Rydberg blockade on a 27-site patch of the square lattice, at detuning Δ = −1

27 atoms sit on a square grid of spacing 1 (dots are empty):
  .  .  .  .  1
  2  3  4  5  6
  7  8  9 10 11
 12 13 14 15 16
 17 18 19 20 21
 22 23 24 25 26
  .  .  .  . 27
A radius of 1.6 blockades 76 pairs. No such pair may be doubly excited. In units of half the Rabi frequency, H = −Σ σˣᵢ − Δk on the allowed configurations, where k counts excited atoms and Δ = −1. Bound the lowest energy E₀.

Bounds, including those on Hψ/ψ, ⟨k⟩ and the cliques' levels, are rounded outwards (lower ones down, upper ones up). Widths come from the printed bounds.

Keeping the blockade only inside the cliques {1,6}, {2,3,7,8}, {4,5,9}, {10,11,15,16}, {12,13,17}, {14}, {18,19,23,24}, {20,21,25,26}, {22}, {27} enlarges the space, which can only lower the energy. Each clique is then a superatom whose drive grows as √size, with lowest level −(−1 + √(1 + 4×4))/2 > −1.562, −(−1 + √(1 + 4×3))/2 > −1.303, −(−1 + √(1 + 4×2))/2 = −1 and −(−1 + √(1 + 4×1))/2 > −0.619, so E₀ ≥ −4×1.562 − 2×1.303 − 1 − 3×0.619 = −11.711.

Off-diagonal elements are ≤ 0, so E₀ ≥ min Hψ/ψ for any ψ > 0 (Barta). The N(k) configurations with k excitations leave at most F(k) atoms free to be excited. Take ψ = 0.45ᵏ. Then Hψ/ψ (last column) is lowest for an excited set that leaves the most free:
k | N | such a set | its free atoms | F | −k/0.45 + k − 0.45F ≥
0 | 1 | {} | {1…27} | 27 | −12.15
1 | 27 | {1} | {2,3,4,7…27} | 24 | −12.03
2 | 275 | {1,27} | {2,3,4,7…24} | 21 | −11.9
3 | 1361 | {1,2,4} | {11…27} | 17 | −11.32
4 | 3517 | {1,11,21,27} | {2,3,4,7,8,9,12,13,14,17,18,19,22,23,24} | 15 | −11.64
5 | 4804 | {1,2,4,11,27} | {12,13,14,17…24} | 11 | −11.07
6 | 3475 | {1,2,4,11,21,27} | {12,13,14,17,18,19,22,23,24} | 9 | −11.39
7 | 1331 | {1,2,4,11,12,14,22} | {21,24,25,26,27} | 5 | −10.81
8 | 262 | {1,2,4,11,12,14,21,27} | {22,23,24} | 3 | −11.13
9 | 25 | {1,2,4,11,12,14,21,22,24} | {27} | 1 | −11.45
10 | 1 | {1,2,4,11,12,14,21,22,24,27} | {} | 0 | −12.23
So this ψ gives E₀ ≥ −12.23. From above, ψ = 0.35ᵏ weights the rows by N×0.1225ᵏ, mostly k = 0 (8.42%), k = 1 (27.86%), k = 2 (34.76%), k = 3 (21.07%), k = 4 (6.67%) and k = 5 (1.12%). The unrounded weights give ⟨k⟩ ≥ 1.9347, so E₀ ≤ −(−1 + 2/0.35)⟨k⟩ ≤ −9.12.

Now let ψ be any function of k. Barta gives E₀ ≥ −11.55 if every ratio r(k) = ψ(k+1)/ψ(k) has F(k)r(k) ≤ 11.55 + k − k/r(k−1). Rounding each down:
  r(0) = 11.55/27 → 0.4277
  r(1) = (11.55 + 1 − 1/0.4277)/24 → 0.4254
  r(2) = (11.55 + 2 − 2/0.4254)/21 → 0.4213
  r(3) = (11.55 + 3 − 3/0.4213)/17 → 0.437
  r(4) = (11.55 + 4 − 4/0.437)/15 → 0.4264
  r(5) = (11.55 + 5 − 5/0.4264)/11 → 0.4385
  r(6) = (11.55 + 6 − 6/0.4385)/9 → 0.4296
  r(7) = (11.55 + 7 − 7/0.4296)/5 → 0.4511
  r(8) = (11.55 + 8 − 8/0.4511)/3 → 0.6051
  r(9) = (11.55 + 9 − 9/0.6051)/1 → 5.6764
and finally 11.55 + 10 − 10/5.6764 ≈ 20 ≥ 0. This is a tridiagonal eigenproblem with squared off-diagonals (k+1)F(k) = 27, 48, 63, 68, 75, 66, 63, 40, 27, 10. Rayleigh's upper bound replaces F(k) by its mean (k+1)N(k+1)/N(k), giving 27, 2²×275/27 ≈ 40.7, 3²×1361/275 ≈ 44.5, 4²×3517/1361 ≈ 41.3, 5²×4804/3517 ≈ 34.1, 6²×3475/4804 ≈ 26.0, 7²×1331/3475 ≈ 18.8, 8²×262/1331 ≈ 12.6, 9²×25/262 ≈ 7.73, 10²×1/25 ≈ 4.00.

Barta's and Rayleigh's bounds, each optimized separately, with parameters counted after symmetry and widths relative to the 9.3207 that driving provably gains:
  ψ(k), from the two tridiagonal eigenvalues (10 parameters): [−11.5486, −9.1387], 26%
  a factor per excited atom (16 parameters, 0.2 s): [−10.9016, −9.3017], 17%
  × a function of k (25 parameters, 0.5 s): [−10.1185, −9.3060], 8.7%
  × a factor per free atom (39 parameters, 1 s): [−9.4324, −9.3200], 1.2%
  × pair factors at distance 2 in the blockade graph (88 parameters, 13 s): [−9.3701, −9.3203], 0.53%
  eigenvector (all 15,079 configurations): [−9.3208, −9.3207]

Elsewhere ψ(k) gives [−5.80, −5.18] at Δ = −4, [−15.32, −11.56] at Δ = 0, [−26.71, −22.04] at Δ = 2 and [−200.51, −200.19] at Δ = 20. For large Δ the ends approach −10Δ − 10/Δ and −10Δ − 4.00/Δ.